The 4fδ level of FN¹⁵⁺ at R = 3 bohr

An electron in ℝ³ has H = −½Δ − 9/r_A − 7/r_B in atomic units, with A and B fixed 3 apart. In ξ = (r_A+r_B)/3 and η = (r_B−r_A)/3, 4fδ has axial angular momentum m = 2, no node in ξ and one node in η. We enclose the 4fδ eigenvalue E.

Bounds are rounded outwards (lower ones down, upper ones up). Gaps and percentages come from the printed numbers, unless stated otherwise.

At R = 0 the level is the 4f state of charge 16, at −8. 3dδ and 4fδ never cross, so at large R they end at −9/2 (n = 3 on A) and −49/18 (n = 3 on B), 4fδ with parabolic numbers n₁ = 0, n₂ = 0.

With E = −(2/9)p², 2r_Ar_B(H−E) splits into
X = −∂(ξ²−1)∂ + 4/(ξ²−1) + p²(ξ²−1) − 48ξ on ξ > 1 and Y = −∂(1−η²)∂ + 4/(1−η²) + p²(1−η²) − 6η on |η| < 1.
Let α be X's lowest eigenvalue, and β Y's second. Both grow with p, and they cancel at the p of 4fδ. So any p and λ with α ≥ λ ≥ −β prove E ≥ −(2/9)p², and the reverse inequalities prove the reverse.

For a lower bound take p = 5.08 and λ = −29.8, and put ν = 48/2p = 600/127 and x = 10.16(ξ−1). Expand in Laguerre functions, f = x e^(−x/2) Σ cₖLₖ⁽²⁾(x), whose squared norms go as the binomials C(k+2,2). X is the diagonal 20.32(k+3/2) − ν(ν−1) − 48, plus D†D with D = x d/dx + x/2 − 473/127, minus 20.32/(x+20.32). D†D is a sum of squares that link neighbouring k. The last term is −1 plus more squares, since f²x/(x+20.32) is the minimum of (f−d)² + xd²/20.32 over a second series d with coefficients dₖ. Dropping the squares that reach k ≥ 3 can only lower X + 29.8. It leaves a diagonal tail ≥ 54.6 and this form, exact in the proof and rounded here:
−6.316c₀² + 42.01c₁² + 205.9c₂² + (2.724c₀ + 3c₁)² + 3(1.724c₁ + 4c₂)² + (c₀ − d₀)² + 3(c₁ − d₁)² + 6(c₂ − d₂)² + 0.1476(d₀ − d₁)² + 0.5906(d₁ − d₂)².
Gaussian elimination, here and below on the exact form, gives the pivots 1.15 (d₀), 1.24 (c₀), 3.71 (d₁), 7.62 (c₁), 6.48 (d₂), 200 (c₂). Each negative one counts an eigenvalue under λ, and with no negative pivot, α ≥ −29.8.

On series Σ (2l+1)uₗPₗ⁽²⁾(η) of associated Legendre functions, Y − 29.8 has the form Σ C(l+2,4)[(2l+1)(l²+l−35.8)uₗ² + 6(l+3)(uₗ−uₗ₊₁)² + 25.8064(l+3)(l+4)(uₗ−uₗ₊₂)²/(2l+3)]. Dropping the squares that reach l ≥ 9 leaves a tail ≥ 54.2 and this symmetric 7×7 band matrix:
l | diagonal | to l+1 | to l+2 | pivot
2 | −8.401 | −30 | −110.6 | −8.40
3 | −20.85 | −180 | −602.1 | 86.3
4 | 758.3 | −630 | −1971 | 1679
5 | 5682 | −1680 | −5002 | 1028
6 | 23911 | −3780 | −10839 | 21176
7 | 54520 | −7560 | – | 27876
8 | 147633 | – | – | 137637
With one negative pivot, β ≥ 29.8 and E ≥ −(2/9)(5.08)² ≥ −5.735.

For an upper bound keep every square, but set the coefficients with k ≥ 3 or l ≥ 9 to zero, which can only raise α and β. At p = 5.05, λ = −29.8 and ν = 480/101, X + 29.8 gives
−6.734c₀² + 40.40c₁² + 202.0c₂² + (2.752c₀ + 3c₁)² + 3(1.752c₁ + 4c₂)² + 6(0.7525c₂)² + (c₀ − d₀)² + 3(c₁ − d₁)² + 6(c₂ − d₂)² + 0.1485(d₀ − d₁)² + 0.5941(d₁ − d₂)² + 1.485d₂²,
which is about −2.5 at (d₀, c₀, d₁, c₁, d₂, c₂) = (5, 6, 0, −1, 0, 0), so α < −29.8. Y − 29.8 gives Σ C(l+2,4)[(2l+1)(l²+l−35.8)uₗ² + 6(l+3)(uₗ−uₗ₊₁)² + 25.5025(l+3)(l+4)(uₗ−uₗ₊₂)²/(2l+3)]:
l | diagonal | to l+1 | to l+2 | pivot
2 | −9.704 | −30 | −109.3 | −9.70
3 | −27.94 | −180 | −595.1 | 64.8
4 | 733.8 | −630 | −1947 | 1580
5 | 5616 | −1680 | −4944 | −274
6 | 23761 | −3780 | −10711 | 22999
7 | 75254 | −7560 | – | 161578
8 | 198572 | – | – | 193499
With 2 negative pivots, β < 29.8 and E < −5.667.

Keeping N Laguerre and L Legendre terms, and tuning p, gives these bounds on E. The spreads are the distances between the two bounds on α, and on β, at the true p.
N | L | α spread | β spread | lower | upper | gap/(−E) | time
0 | 0 | – | – | −14.7 | none | – | 5 ms
2 | 3 | 0.2 | 14 | −9.56 | −5.56 | 70% | 7 ms
2 | 5 | 0.2 | 2 | −5.95 | −5.69 | 4.6% | 7 ms
3 | 7 | 0.0004 | 0.02 | −5.7067 | −5.7035 | 0.056% | 8 ms
3 | 9 | 0.0004 | 0.0001 | −5.703768 | −5.703695 | 0.0013% | 7 ms
4 | 11 | 8×10⁻⁸ | 4×10⁻⁷ | −5.703707352 | −5.703707290 | 1.1×10⁻⁶% | 8 ms
The first row, with no squares, solves 6p + 24/p − 576/p² = 43. With long cuts but one whole group of squares omitted, the bound is −11.5 without p²(1−η²) (102% too low), −7.04 without 6(1−η) (23% too low), −6.45 without D†D (13% too low) and −5.725 without the differences of the dₖ (0.37% too low).

Uncertified, the eigenfunctions of X and Y for 4fδ have ⟨ξ⟩ = 1.388, ⟨ξ²⟩ = 1.975, ⟨η⟩ = −0.403 and ⟨η²⟩ = 0.335. So ⟨1/r_A⟩ = (2/3)(1.388 − 0.403)/(1.975 − 0.335) = 0.400, ⟨1/r_B⟩ = (2/3)(1.388 + 0.403)/(1.975 − 0.335) = 0.728. Their unrounded values give ⟨−½Δ⟩ = 3.00 and, by the virial theorem, dE/dR = 0.90.

Going through the components of 4f, cuts that reach a gap of 0.01% before rounding give:
level | ξ, η nodes | p | N | L | E
4fσ | 0, 3 | 6.6 | 3 | 11 | [−9.6909, −9.6901]
4fπ | 0, 2 | 5.7 | 3 | 10 | [−7.2970, −7.2965]
4fδ | 0, 1 | 5.1 | 3 | 8 | [−5.7039, −5.7036]
4fφ | 0, 0 | 4.6 | 3 | 7 | [−4.7196, −4.7193]
This proves 4fσ < 4fπ < 4fδ < 4fφ.